A particle in a polyiamond of 33 triangles

·· ▼A ▲B ▼C ▲D ▼E ▲F ▼G ··
▼H ▲I ▼J ▲K ▼L ▲M ▼N ▲O ▼P
▲Q ▼R ▲S ▼T ▲U ▼V ▲W ▼X ▲Y
▼Z ▲a ▼b ▲c ▼d ▲e ▼f ·· ··
·· ▼g ·· ·· ·· ·· ·· ·· ··

These equilateral triangles of side 1 are joined along their common edges. Bound the lowest eigenvalue λ₁ of the continuum −∇² with hard walls. How much must be known about the higher levels?

Bounds are rounded outwards (lower ones down, upper ones up), and the tabulated levels μ are rounded down and Ritz values up. Gaps come from the printed bounds.

The area is 33√3/4, so Faber–Krahn gives λ₁ ≥ 1.271. Along the three lattice directions, chord lengths ℓ are at most (5, 5, 4) in K, L and T; (5, 4, 4) in D, J, M, U and V; (4, 4, 4) in B, C and d. Each chord costs at least π²/ℓ², |∇ψ|² is 2/3 of the three squared derivatives' sum, and no triangle, listed or not, has a smaller Σ1/ℓ² than the first, so λ₁ ≥ (2π²/3)(1/25 + 1/25 + 1/16) ≥ 0.9376.

Crouzeix–Raviart functions are linear on each triangle and match only at edge midpoints. Their lowest level μ obeys μu = 16u − 4s, where s sums u over the other edges of an edge's two triangles. By Collatz–Wielandt, the largest s/u for any positive u on the 40 inner edges bounds μ from below:

edge | u | s | s/u ≤
AB | 24 | 32 + 53 = 85 | 3.542
BC | 32 | 24 + 53 + 38 = 115 | 3.594
BJ | 53 | 24 + 32 + 58 + 80 = 194 | 3.661
CD | 38 | 32 + 37 + 69 = 138 | 3.632
DE | 37 | 38 + 69 + 29 = 136 | 3.676
DL | 69 | 38 + 37 + 90 + 87 = 252 | 3.653
EF | 29 | 37 + 21 + 48 = 106 | 3.656
FG | 21 | 29 + 48 = 77 | 3.667
FN | 48 | 29 + 21 + 74 + 51 = 175 | 3.646
HI | 30 | 58 + 50 = 108 | 3.600
IJ | 58 | 53 + 30 + 50 + 80 = 213 | 3.673
IR | 50 | 30 + 58 + 34 + 61 = 183 | 3.660
JK | 80 | 53 + 58 + 90 + 93 = 294 | 3.675
KL | 90 | 69 + 80 + 93 + 87 = 329 | 3.656
KT | 93 | 80 + 90 + 82 + 89 = 341 | 3.667
LM | 87 | 69 + 90 + 74 + 86 = 319 | 3.667
MN | 74 | 48 + 87 + 86 + 51 = 272 | 3.676
MV | 86 | 87 + 74 + 85 + 70 = 316 | 3.675
NO | 51 | 48 + 74 + 25 + 40 = 187 | 3.667
OP | 25 | 51 + 40 = 91 | 3.640
OX | 40 | 51 + 25 + 47 + 24 = 147 | 3.675
QR | 34 | 50 + 14 + 61 = 125 | 3.677
QZ | 14 | 34 + 17 = 51 | 3.643
RS | 61 | 50 + 34 + 82 + 58 = 224 | 3.673
ST | 82 | 93 + 61 + 58 + 89 = 301 | 3.671
Sb | 58 | 61 + 82 + 34 + 36 = 213 | 3.673
TU | 89 | 93 + 82 + 85 + 67 = 327 | 3.675
UV | 85 | 86 + 89 + 67 + 70 = 312 | 3.671
Ud | 67 | 89 + 85 + 38 + 34 = 246 | 3.672
VW | 70 | 86 + 85 + 47 + 38 = 256 | 3.658
WX | 47 | 40 + 70 + 38 + 24 = 172 | 3.660
Wf | 38 | 70 + 47 + 20 = 137 | 3.606
XY | 24 | 40 + 47 = 87 | 3.625
Za | 17 | 14 + 34 + 14 = 62 | 3.648
ab | 34 | 58 + 17 + 14 + 36 = 125 | 3.677
ag | 14 | 17 + 34 = 51 | 3.643
bc | 36 | 58 + 34 + 38 = 130 | 3.612
cd | 38 | 67 + 36 + 34 = 137 | 3.606
de | 34 | 67 + 38 + 20 = 125 | 3.677
ef | 20 | 38 + 34 = 72 | 3.600

So μ ≥ 16 − 4×125/34 = 22/17, from QR, ab and de. Liu's bound 1/λ₁ ≤ 1/μ + (0.1893h)² allows for what such functions miss on triangles of side h. With h = 1 it gives λ₁ ≥ 1.236. From above, take a continuous piecewise linear ψ with these values on the lattice with h = 1/2, where dots lie on the wall:

     ·   ·   ·   ·   ·   ·   ·   ·   ·
       ·   3   6   7   7   5   2   ·
 ·   ·   ·   8  12  14  12   8   ·   ·   ·
   ·   3   9  15  18  17  14   8   3   ·
     ·   8  15  19  20  17  12   6   ·
   ·   6  12  17  19  18  14   8   3   ·
 ·   3   8  12  14  14  12   7   ·   ·   ·
   ·   3   6   7   8   7   5   ·
     ·   2   ·   ·   ·   ·   ·
       ·   ·
         ·

With Σψ² = 5961 and Σψψ′ = 16158 over neighbouring pairs, λ₁ ≤ 32(17883 − 16158)/(17883 + 16158) ≤ 1.622. On finer meshes, the same two methods give:

h | edges | μ | lower | upper | gap/upper | time
1/2 | 179 | 1.457 | 1.438 | 1.612 | 11% | 10 ms
1/4 | 754 | 1.496 | 1.491 | 1.552 | 3.9% | 30 ms
1/8 | 3092 | 1.5114 | 1.510 | 1.532 | 1.4% | 70 ms
1/16 | 12520 | 1.51709 | 1.5167 | 1.5251 | 0.55% | 0.9 s (also bounding λ₂ to λ₅)

The finest mesh also proves λ₂ ≥ ρ = 3.38. For a normalized trial state u of energy Λ < ρ and a field σ with div σ = −Λu, let η² = ∫|σ − ∇u|². Lehmann–Goerisch gives 1/λ₁ ≤ 1/Λ + ρη²/(Λ²(ρ − Λ)).

degree | triangles | η² | lower | upper Λ | gap/upper | time
2 | 132 | 0.015 | 1.504 | 1.5314 | 1.8% | 20 ms
4 | 132 | 0.0036 | 1.5166 | 1.5232 | 0.43% | 30 ms
2 | 244, graded | 0.0021 | 1.5189 | 1.5228 | 0.26% | 20 ms
4 | 356, graded | 1.71×10⁻⁵ | 1.520868 | 1.52090007 | 0.0021% | 70 ms

Keep degree 4 without grading, whose lowest Ritz values are 1.5232, 3.398, 4.213 and 5.860. With n states, ρ must bound level n + 1 and exceed the n-th of these.

n | source of ρ | ρ | λ₁ ≥ | gap/1.5232
1 | two equal discs (Krahn–Szegő) | 2.54 | 1.5141 | 0.60%
1 | h = 1/2 | 3.10 | 1.5160 | 0.47%
1 | h = 1/4 | 3.29 | 1.5164 | 0.45%
1 | h = 1/16 | 3.38 | 1.5166 | 0.43%
2 | h = 1/16 | 4.19 | 1.5174 | 0.38%
4 | h = 1/16 | 6.91 | 1.5185 | 0.31%